A moment bootstrap for the spinless t–V model on a chain with triangles, 7-rings and four sites per cell at n = 1/2

Spinless fermions move on an infinite one-dimensional lattice with sites A, B, C and D in each cell. Each cell's bonds, with the far end's cell offset in brackets, are of four types:
  α: B–C, C–D
  β: B–D
  γ: A–B(1), D–A(1)
  δ: B–D(1)
Coordination numbers are 2 for A and C, and 4 for B and D.

  H = Σ_bonds [−t T_ij + V q_i q_j],

with T_ij = c†_i c_j + h.c. and q_i = n_i − ½. Here t = 1 and V = 1. There are n = 1/2 fermions per site, or 2 per cell, and e is the ground-state energy per site. Which families of operators raise the lower bound on e most?

Bounds on e are rounded outwards (lower ones down, upper ones up), and a tiny safety margin can shift even round values. Gaps and percentages come from the rounded bounds.

For any operators O_a, the matrix ⟨O_a† O_b⟩ is positive semidefinite. The expectation values (moments) of a ground state averaged over the symmetries of H obey this. So the least energy of all symmetric moments that do, and that have the given density, is a lower bound, which a sum of squares certifies. Sites are named by position, so B1 is site B of cell 1. The equations of motion
  [c(A1), H] = −[c(D0) + c(B2)] + [q(D0) + q(B2)] c(A1),
  [c(B1), H] = −[c(A0) + c(C1) + c(D1) + c(D2)] + [q(A0) + q(C1) + q(D1) + q(D2)] c(B1),
  [c(C0), H] = −[c(B0) + c(D0)] + [q(B0) + q(D0)] c(C0)
suggest which O to try.

Positive density matrices on single bonds, kept throughout, give e ≥ −1.8751. At that optimum the amplitudes g = ⟨c†_i c_j⟩ around site B have Σg² = 4 × 0.500² ≈ 1.000, above Pauli's limit ⟨n⟩(1 − ⟨n⟩) = 0.500 × 0.500 ≈ 0.250. Operators are taken from windows: those of radius 0 to 4, counted in bonds, around the site C0 hold 1, 3, 7, 15 and 24 sites. Taking as O every c_i and c†_i in the largest window gives −1.1081. With windows of radius 0, 1, 2, 3 and 4 this bound is −1.8751, −1.5001, −1.1469, −1.1236 and −1.1081.

Upper bounds come from trial states. Uncorrelated sites, filled at random, have energy 0. A Hartree–Fock state with about equal densities on equivalent sites gives e ≤ −0.8347. Matrix-product states of bond dimension 16, 40 and 100 give e ≤ −0.8320, −0.8408 and −0.8425. A gap is the distance from a lower bound to −0.8425, relative to the energy 0.8425 gained over the uncorrelated sites.

Each round now tries every remaining family and keeps the best. One-site operators fill the window of radius 4, and the others that of radius 3, which has 17 bonds. Here a pair i, j is a bond; a triple i, j, k is any three connected sites; l is two bonds from i. Adjoints are included. The 6-site ρ is the density matrix of the sites A0 B0 C0 D0 B1 D1. A ground state also has ⟨[H, O]⟩ = 0, which is tried for number-conserving O of low degree whose equation needs no new moments. Trials above a size limit were skipped. Each entry is the rise of the rounded lower bound, in percent of the distance 0.2656 from −1.1081 to the upper bound, and 0 stands for anything under 0.05.
family | new moments at first | round 1 | round 2
{n_i, c†_i c_j} | 239 | 76.4 | 0.7
c_i c_j | 53 | 44.1 | 0
q_i c_j | 359 | 91.3 | kept
c†_i c_j c_k | 1246 | 0 | not tried
q_i q_j c_k | 1438 | 85.0 | not tried
c_i c_j c_k | 211 | 47.1 | 0
q_i c_l | 659 | 2.1 | 3.1
6-site ρ | 444 | 59.9 | 0.3
⟨[H, O]⟩ = 0 | 0 | no equations | 0.2
Most of what {n_i, c†_i c_j} offered in round 1 is also supplied by q_i c_j. Most of what 6-site ρ offered in round 1 is also supplied by q_i c_j.

In the ladder each row adds to those above it. The last columns are some uncertified means at one optimum. Sums and limits use their unrounded values.
added | moments | largest matrix | seconds for this solve alone | lower bound | gap | T_ij on α | q_i q_j on α | T_ij on β | T_ij on γ | T_ij on δ | Σg² | Pauli's limit
bonds only | 11 | 2 | <0.1 | −1.8751 | 123% | 1.000 | −0.250 | 1.000 | 1.000 | 1.000 | 1.000 | 0.250
c_i | 61 | 24 | <0.1 | −1.1081 | 32% | 0.545 | −0.250 | 0.270 | 0.591 | 0.390 | 0.218 | 0.250
q_i c_j | 420 | 58 | 0.2 | −0.8655 | 2.7% | 0.559 | −0.107 | 0.297 | 0.572 | 0.331 | 0.209 | 0.249
q_i c_l | 1450 | 108 | 2 | −0.8573 | 1.8% | 0.562 | −0.101 | 0.301 | 0.578 | 0.322 | 0.211 | 0.249

From the bound −0.8573 after round 2, leaving out q_i c_j costs 0.2452; c_i costs 0.0743; q_i c_l costs 0.0082.

The gap 0.0148 of the best bound splits among the terms of H by the difference of their uncertified means:
term | coefficient per site | mean in the bound | in the best trial state | part of the gap
T_ij on α bonds | −0.5 | 0.56189 | 0.57879 | −0.0085
q_i q_j on α bonds | 0.5 | −0.10124 | −0.09185 | 0.0047
T_ij on β bonds | −0.25 | 0.30061 | 0.33037 | −0.0074
q_i q_j on β bonds | 0.25 | −0.02448 | −0.02722 | −0.0007
T_ij on γ bonds | −0.5 | 0.57774 | 0.56823 | 0.0048
q_i q_j on γ bonds | 0.5 | −0.11928 | −0.10508 | 0.0071
T_ij on δ bonds | −0.25 | 0.32196 | 0.28833 | 0.0084
q_i q_j on δ bonds | 0.25 | −0.06147 | −0.03639 | 0.0063
These approximate parts add up to 0.0147.

Result: −0.8573 ≤ e ≤ −0.8425, a gap of 1.8%.